Error bounds on the dipole moment μ_y of hydroxylamine

Hydroxylamine, H₃NO, has the SMILES NO, whose order numbers its heavy atoms. The conformer taken has these (x, y, z) in Å and their images under x → −x: N1 (0, 0.05, −0.52), O2 (0, 0.02, 0.92), H on N1 (−0.81, −0.52, −0.77), H on O2 (0, 0.96, 1.15). Ĥ is the Coulomb Hamiltonian of 8 electrons (10 more are frozen) in 8 orbitals: 5a′² 6a′² 2a″² 7a′² of Hartree–Fock (RHF) in cc-pVDZ, and the span of their 4 most occupied MP2 natural virtuals. Its rounded integrals define a finite-basis problem, not the continuum one. Energies are in mEh, with totals counted from E(RHF) = −130.996 Eh. The Fock levels are 5a′ −662 (62% on O2), 6a′ −605 (50% on O2), 2a″ −471 (82% on O2), 7a′ −422 (74% on N1), 8a′ 537 (52% on N1), 9a′ 950, 10a′ 1008 and 3a″ 1186. Percentages are uncertified weights of orbitals on atoms and, below, of vectors in excitations i → a of the RHF determinant (only the largest are listed).

ψ is the lowest of 924 ¹A′ states (in Cs), and A is the dipole moment μ_y, Σqy over all charges q, about the centre of nuclear charge (in D). Operators are projected on these states. Enclose ⟨A⟩ in ψ from the means E, a and standard deviations σ, Δ of Ĥ, A in trial states φ: configuration interaction truncated by excitation rank. A sharp floor under the second level may be used. Bounds are rounded outwards. Widths are taken from the printed bounds; other table entries, intermediate steps and diagnostics use unrounded values.

As an exception, ratios quoted in the text come from the printed numbers. Bounds on sin θ and the margin after ± are rounded up, and the worst-case cos θ down.

The one-electron matrix of A has the rounded eigenvalues −2.59, −1.05, −0.56, −0.22, −0.12, 0.21, 0.37, 0.66, and the frozen electrons add 1.56. Filling the unrounded ones from either end with 4 pairs gives A₋ = −7.3 ≤ A ≤ A₊ = 3.8. Shell by shell, RHF gives 1.5572 (frozen electrons) − 2×0.6303 (5a′) + 2×0.2486 (6a′) + 2×0.2032 (2a″) − 2×0.6383 (7a′) ≈ −0.08. The determinant's Δ² = 2×1.21² (5a′ → 9a′) + 2×0.507² (7a′ → 8a′) + 2×0.402² (5a′ → 8a′) + 2×0.376² (7a′ → 9a′) + 2×0.225² (6a′ → 8a′) + 2×0.152² (5a′ → 10a′) + … ≈ 2.06², and its σ² = 477² is 11% 5a′ 2a″ → 9a′ 3a″, 9.0% 6a′ 2a″ → 8a′ 3a″ and 7.8% 6a′ 7a′ → 8a′ 10a′. The second ¹A′ level (92% 7a′ → 8a′), rounded down, is β = 412. A verified Cholesky factorization of Ĥ − β plus a rank-one term proves that only ψ lies below it (this step needs the whole matrix, and is not timed below).

Write ψ = φ cos θ + χ sin θ, with χ ⊥ φ. Any admixture of levels above β adds to the spread of φ's energy, so (Temple, Eckart) tan θ ≤ σ/(β − E), which for CISD is 118.5/(412 + 87.0): at worst, sin θ = 0.232 and cos θ = 0.9727. If B ⪰ 0 has mean b in φ, Cauchy–Schwarz gives ⟨B⟩ ≥ ⟨ψ|B|φ⟩²/b ≥ (b cos θ − Δ sin θ)²/b for a positive bracket (Weinhold). Here a = −0.10 and Δ = 1.943. For B = A + 7.3 the bracket is 7.20×0.9727 − 1.943×0.232 = 6.55, so ⟨A⟩ ≥ −7.3 + 6.55²/7.20 ≈ −1.4. For B = 3.8 − A the bracket is 3.90×0.9727 − 1.943×0.232 = 3.34, so ⟨A⟩ ≤ 3.8 − 3.34²/3.90 ≈ 1.0. Without Δ, the bound a ± (A₊ − A₋) sin θ = −0.10 ± 2.57 is 2.1 times as wide.

The same steps for each trial state, with the milliseconds taken to find it, give:
φ | dimension | ms | E | σ | a | Δ | sin θ ≤ | lower | upper
RHF | 1 | <0.1 | 0.0 | 477 | −0.08 | 2.06 | 0.758 | −6.0 | 3.6
CISD | 87 | 0.6 | −87.0 | 119 | −0.10 | 1.94 | 0.232 | −1.4 | 1.0
CISDT | 299 | 4 | −87.2 | 115 | −0.10 | 1.94 | 0.224 | −1.3 | 0.9
CISDTQ | 625 | 24 | −90.1 | 15.2 | −0.11 | 1.94 | 0.0303 | −0.23 | 0.02
CISDTQ5 | 837 | 60 | −90.1 | 13.6 | −0.11 | 1.94 | 0.0271 | −0.22 | 0.01
CISDTQ56 | 913 | 89 | −90.1 | 0.915 | −0.106 | 1.94 | 0.00183 | −0.113 | −0.098

The RHF value, −0.0765, is first excluded by CISDTQ56, and that proves that correlation in this space lowers ⟨A⟩ by 0.021 to 0.037 D. ⟨A⟩ is negative, as CISDTQ56 is the first to prove. The width at CISDTQ56 is 51% of 0.0294, the distance from RHF's −0.0765 to the uncertified true −0.1059.

Diagonalization (uncertified) gives E₀ = −90.12 and ⟨A⟩ = −0.1059, and locates the slack. For some of the trial states, the table compares the bound on sin θ that an exact E₀ would allow with the true value, and then shows what the error χ is made of and how much it changes ⟨A⟩:
φ | E − E₀ | Eckart's √((E − E₀)/(β − E₀)) | true sin θ | χ | unsigned cosine of χ and (A − a)φ | linear term, sin 2θ ⟨χ, Aφ⟩ | ⟨A⟩ − a
CISD | 3.1 | 0.080 | 0.028 | 83% quadruples | 0.042 | −0.0045 | −0.0056
CISDT | 2.9 | 0.076 | 0.026 | 94% quadruples | 0.0094 | −0.00095 | −0.0022
CISDTQ | 0.037 | 0.0086 | 0.0025 | 73% 6-fold excitations | 0.018 | −0.00017 | −0.00018
CISDTQ5 | 0.029 | 0.0076 | 0.0021 | 98% 6-fold excitations | 0.0024 | −2.0×10⁻⁵ | −3.2×10⁻⁵
CISDTQ56 | 0.00010 | 0.00046 | 0.00011 | 70% 8-fold excitations | 0.0025 | −1.1×10⁻⁶ | −1.1×10⁻⁶

At CISDT, the bound on sin θ is 8.6 times the truth: it allows for an error only 502 above E₀, while the root-mean-square excitation is 4390. For CISDT, (A − a)φ is 95% singles and χ mainly quadruples, and taking the two as parallel overstates the linear term 110-fold.

With CISDTQ56's sin θ ≤ 0.00183, other observables are bounded too:
observable | range | RHF | a | Δ | lower | upper
inverse-distance sum at O2, Σ1/r over the active electrons, with r measured from the O2 nucleus (in a₀⁻¹) | [3.09, 9.51] | 5.9936 | 5.9989 | 0.924 | 5.9955 | 6.0024
electron repulsion, Σ1/r_ij over pairs of the 8 active electrons (in Eh) | [9.8, 20.3] | 13.223 | 13.064 | 1.46 | 13.059 | 13.070

Varying N1–O2 (moving its two sides rigidly), with new orbitals, CISDTQ56 gives:
N1–O2 | β − E | σ | sin θ ≤ | range | a | Δ | lower | upper
1.30 Å | 639 | 0.671 | 0.00106 | [−8.1, 4.6] | −0.0463 | 2.09 | −0.0507 | −0.0418
1.44 Å | 502 | 0.915 | 0.00183 | [−7.3, 3.8] | −0.106 | 1.94 | −0.113 | −0.098
1.70 Å | 318 | 1.39 | 0.00438 | [−6.7, 3.4] | −0.181 | 1.89 | −0.198 | −0.164
1.90 Å | 234 | 1.83 | 0.00783 | [−6.7, 3.5] | −0.222 | 1.89 | −0.252 | −0.192
2.30 Å | 146 | 2.63 | 0.0180 | [−6.7, 3.5] | −0.26 | 1.87 | −0.33 | −0.18

So ⟨A⟩ falls at each step up to 1.70 Å.